Lowest energy at 6 flux quanta per cell in a hexagonal lattice with plane group p3

A spinless charge in the infinite plane has H = (−i∇ − A)² + V, with

V = 0.2 C₁ − 0.1 C₂
C₁ = cos(2x − y) + cos(x − 2y) + cos(x + y)
C₂ = sin(3x − y) − sin(2x − 3y) − sin(x + 2y)

The coordinates are the phases bᵢ·r of the cell's reciprocal basis, so ∇² = ∂x² + ∂x∂y + ∂y², with energies in units of ħ²b₁²/2m. Reciprocal vectors G = (h, j) have integer entries, and |G|² = h² + hj + j². Lengths are in units of 1/b₁. The field B = curl A is uniform, and B times the cell's area is 2π × 6. Bound the bottom E₀ of the spectrum.

Bounds are rounded outwards (lower ones down, upper ones up) unless marked ≈, and the factors exp(−X/2) and √(1 − exp(−X)) below are rounded up. Percentages come from the printed numbers.

The cell's area is 4π²/√0.75, so B ≈ 0.82699334, and without V the Landau levels are (2n + 1)B. Term by term V ≥ −(0.2×3 + 0.1×3) = −0.9, and subdividing the cell proves V ≥ v = −0.437. Hence E₀ ≥ B + v ≥ 0.389. By the diamagnetic inequality, E₀ is also at least its value with no field, which plane waves put above −0.021. To mix the two, let K = (−i∇ − A)² ≥ B and write H = 0.9K + (0.1K + V). The bracket is at least the bottom of −0.1∇² + V, which plane waves put above −0.128. So E₀ ≥ 0.9B − 0.128 ≥ 0.616, better than either.

Let P project on the lowest Landau level. It turns a wave exp(iG·r) into exp(−X/2) times a unitary, with X = |G|²/2B. These are the waves of V and V²:

wave | G² | sum of coefficients' sizes ≤ | X | exp(−X/2) ≤
C₁ | 3 | 3 | 1.814 | 0.404
C₂ | 7 | 3 | 4.23 | 0.121
C₃ = sin x − sin y − sin(x − y) | 1 | 3 | 0.6046 | 0.740
C₄ = sin 2x − sin 2y − sin(2x − 2y) | 4 | 3 | 2.42 | 0.299
C₅ = cos(3x − y) + cos(2x − 3y) + cos(x + 2y) | 7 | 3 | 4.23 | 0.121
C₆ = sin(3x − 2y) − sin(2x + y) − sin(x − 3y) | 7 | 3 | 4.23 | 0.121
C₇ = cos 3x + cos 3y + cos(3x − 3y) | 9 | 3 | 5.44 | 0.066
C₈ = cos(4x − 2y) + cos(2x − 4y) + cos(2x + 2y) | 12 | 3 | 7.26 | 0.027
C₉ = sin(4x − 3y) − sin(3x + y) − sin(x − 4y) | 13 | 3 | 7.86 | 0.020
C₁₀ = sin 4x − sin 4y − sin(4x − 4y) | 16 | 3 | 9.67 | 0.008
C₁₁ = sin(5x − 2y) − sin(3x − 5y) − sin(2x + 3y) | 19 | 3 | 11.5 | 0.004
C₁₂ = cos(5x − 4y) + cos(4x + y) + cos(x − 5y) | 21 | 3 | 12.7 | 0.002
C₁₃ = cos(6x − 2y) + cos(4x − 6y) + cos(2x + 4y) | 28 | 3 | 16.9 | 0.001

So ‖PVP‖ ≤ 0.6×0.404 + 0.3×0.121 = 0.2787. Each wave leaks out of the level with amplitude √(1 − exp(−X)), so the squared coupling to higher levels is at most (0.6×0.915 + 0.3×0.993)² ≤ 0.718. It's also at most ‖PV²P‖, and
V² = 0.075 + 0.04 C₁ − 0.02 C₃ + 0.02 C₄ − 0.01 C₅ + 0.02 C₆ + 0.04 C₇ + 0.02 C₈ − 0.02 C₉ − 0.02 C₁₀ − 0.02 C₁₁ + 0.01 C₁₂ − 0.005 C₁₃
makes that at most 0.075 + 0.12×0.404 + 0.06×0.74 + 0.06×0.299 + 0.03×0.121 + 0.06×0.121 + 0.12×0.066 + 0.06×0.027 + 0.06×0.02 + 0.06×0.008 + 0.06×0.004 + 0.03×0.002 + 0.015×0.001 ≤ 0.209. The two blocks of H are at least B − 0.2787 ≥ 0.5482 and 3B + v ≥ 2.0439. The 2×2 matrix with that diagonal and squared coupling 0.209 gives E₀ ≥ 0.419, which is no improvement. From above, the level's Gaussian state damps each wave by exp(−X). Centred at (0, 2/3)π, where C₁ ≈ −1.50 and C₂ ≈ 0, it gives E₀ ≤ 0.779.

The unitaries for (1, 0) and (0, 1) commute up to exp(±2πi × 1/6), so they reduce to 6×6 clock and shift matrices, times phases exp(iθ₁) and exp(iθ₂). Now let P keep N levels. At each θ, Ritz's method gives an upper bound. Any E < (2N + 1)B + v is a lower one if no eigenvalue falls below it on subtracting [PV²P − (PVP)²]/[(2N + 1)B + v − E] (Schur). The best state's energy is stationary in θ, so a grid of half-spacing δ misses it by at most ½Σ|V(G)|(|h| + |j|)²δ² ≈ 4.70δ², an allowance that the lower bounds include.

N | (2N + 1)B + v | E₀ ≥ | E₀ ≤ | width/(B − E₀) | allowance for θ | time
1 | 2.04 | 0.662 | 0.688 | 18% | 0.00044 | 0.7 s
2 | 3.70 | 0.675 | 0.687 | 8.3% | 4.9×10⁻⁵ | 1.0 s
4 | 7.01 | 0.6808 | 0.6855 | 3.2% | 4.9×10⁻⁵ | 1.4 s
8 | 13.62 | 0.68156 | 0.68168 | 0.083% | 5.5×10⁻⁶ | 5.3 s
14 | 23.55 | 0.6815752 | 0.6815813 | 0.0042% | 5.5×10⁻⁶ | 8.8 s

So 0.6815752 ≤ E₀ ≤ 0.6815813, and the lattice lowers the energy by between 0.1454120 and 0.1454182. The lowest level's upper bound alone finds 96% of the proved 0.1454120. At other fields:

flux quanta | B | E₀ | B − E₀
0 | 0 | [−0.021, −0.020] | [0.020, 0.021]
3 | 0.4135 | [0.307, 0.308] | [0.105, 0.107]
6 | 0.82699334 | [0.6815752, 0.6815813] | [0.1454120, 0.1454182]
12 | 1.65399 | [1.460, 1.461] | [0.192, 0.194]